Barta bounds for the 6hφ level of FBe¹²⁺ at R = 3

An electron in ℝ³ has H = −½Δ − 9/r_A − 4/r_B in atomic units, with A and B fixed 3 apart. With ξ = (r_A+r_B)/3 and η = (r_B−r_A)/3, 6hφ is ρ³e^(3iφ)f(ξ)g(η), in cylindrical ρ and φ, where f has no node and g has 2 nodes. We enclose its energy E without any integral.

Bounds are rounded outwards (lower ones down, upper ones up). Gaps come from the printed bounds.

For E = −(2/9)p², 2r_Ar_B(H−E) acts on fg as the sum of
X = −(ξ²−1)∂² − 8ξ∂ + p²(ξ²−1) − 39ξ and Y = −(1−η²)∂² + 8η∂ + p²(1−η²) − 15η.
X's lowest eigenvalue α and Y's third β grow with p and cancel at 6hφ, so α + β ≥ 0 at some p proves E ≥ −(2/9)p². Barta's inequality, applied between the nodes, keeps them within the ranges of Xf/f and Yg/g for trial functions with the right numbers of nodes. These ratios have poles unless Xf and Yg vanish at the nodes.

From below, take p = 3.215, t = (ξ−1)/(ξ+1) in [0,1), and f = (ξ+1)^(2.066) e^(−3.215ξ)h(t). Then Xf/f has the term (6.43×6.066 − 39)ξ ≥ 0.00438, and the rest is −21.5484 − 10.4664t − [t(1−t)²h″ + (4 − 10.728t − 6.132t²)h′]/h. Put h = exp(∫v dt) with v = 0.71. That makes the rest
−24.3884 − 3.3536t + 5.3619t² − 0.5041t³,
whose turning and end values are −24.3884 at t = 0, −24.9293 at 0.33 and −22.8841 at 1. Adding the ξ term's 0.00438, α ≥ −24.925.
Put g = (η+0.085)(η−0.553)exp(∫v dη) with v = ℓ + (η+0.085)(η−0.553)(−0.129 − 0.001η), where ℓ ≈ 1.2774 + 0.6177η has the least degree that makes Yg vanish at −0.085 and 0.553. Then Yg/g = 10.3362 − 15η − 10.3362η² − (1−η²)(2.3255 + 1.4838η + 0.1270η² − 0.1769η³ + 0.0152η⁴ + 0.0003η⁵ + (1×10⁻⁶)η⁶) + 8η(1.2835 + 0.6782η − 0.1285η² − 0.001η³) − (−16.9907 − 6.2030η − 2.5957η² + 0.5151η³ + 0.004η⁴), the last bracket coming from differentiating the factor (η+0.085)(η−0.553). That is
25.0014 − 0.0128η − 0.1166η² + 0.1174η³ + 0.0998η⁴ − 0.1772η⁵ + 0.0152η⁶ + 0.0003η⁷ + (1×10⁻⁶)η⁸,
whose turning and end values are 25.0721 at η = −1, 24.9677 at −0.66, 25.0017 at −0.05 and 24.9274 at 1. So β ≥ 24.927, α + β ≥ 0.002, and E ≥ −(2/9)(3.215)² ≥ −2.2970. Here and below, coefficients are shown rounded, but each step and value uses the exact ones.

From above, take p = 3.15, and f = (ξ+1)^(2.19) e^(−3.15ξ)h(t). Then Xf/f has the term (6.3×6.19 − 39)ξ ≤ −0.003, and the rest is −22.557 − 11.366t − [t(1−t)²h″ + (4 − 10.22t − 6.38t²)h′]/h. Put h = exp(∫v dt) with v = 0.7. That makes the rest
−25.357 − 4.702t + 5.446t² − 0.49t³,
whose turning and end values are −25.357 at t = 0, −26.415 at 0.46 and −25.103 at 1. Adding the ξ term's −0.003, α ≤ −25.10.
Put g = (η+0.09)(η−0.55)exp(∫v dη) with v = ℓ + (η+0.09)(η−0.55)(−0.1), where ℓ ≈ 1.255 + 0.613η has the least degree that makes Yg vanish at −0.09 and 0.55. Then Yg/g = 9.923 − 15η − 9.923η² − (1−η²)(2.245 + 1.459η + 0.182η² − 0.132η³ + 0.01η⁴) + 8η(1.260 + 0.659η − 0.1η²) − (−16.992 − 5.982η − 2.542η² + 0.4η³)
= 24.670 − 0.400η − 0.048η² + 0.391η³ + 0.172η⁴ − 0.132η⁵ + 0.01η⁶,
whose turning and end values are 24.944 at η = −1, 24.509 at 0.58 and 24.663 at 1. So β ≤ 24.95, α + β ≤ −0.15, and E ≤ −(2/9)(3.15)² ≤ −2.205.

At p = 3.215, α's floor −24.925 becomes −32.02 without the coefficient 0.71. At p = 3.215, β's floor 24.927 becomes 22.28 with the node −0.085 at −0.135, 16.51 with the node −0.085 at −0.035, 13.38 with the node 0.553 at 0.503, 20.17 with the node 0.553 at 0.603, 23.60 without the coefficient −0.129 and 24.931 without the coefficient −0.001. A floor can rise here because the certificate's numbers were rounded. Without (ξ+1)^(2.066), Xf/f would fall like −13.28ξ and give no bound.

Tuning p, the nodes and the polynomials in the two exponents, of the listed degrees in t and η, gives these bounds on E. It starts from a fit to the finite-difference results below. The slack is how far the floors lie under α and β at the true p.
degrees | lower | upper | gap/(−E) | slack under α, β | time
0, 2 | −2.66 | −2.04 | 27% | 7, 0.4 | 40 ms
0, 3 | −2.63 | −2.05 | 25% | 7, 0.006 | 60 ms
1, 4 | −2.295 | −2.239 | 2.4% | 0.05, 0.006 | 60 ms
1, 5 | −2.294 | −2.239 | 2.4% | 0.05, 0.0004 | 70 ms
2, 6 | −2.2919 | −2.2907 | 0.052% | 0.01, 0.0001 | 70 ms
3, 8 | −2.29121 | −2.29107 | 0.0061% | 0.0002, <10⁻⁶ | 0.1 s
4, 10 | −2.2911967 | −2.2911908 | 0.00026% | 5×10⁻⁵, <10⁻⁶ | 0.2 s

Finite differences, uncertified, give E ≈ −2.29119 and α = −β ≈ −24.96, with g vanishing at η ≈ −0.085 and 0.553.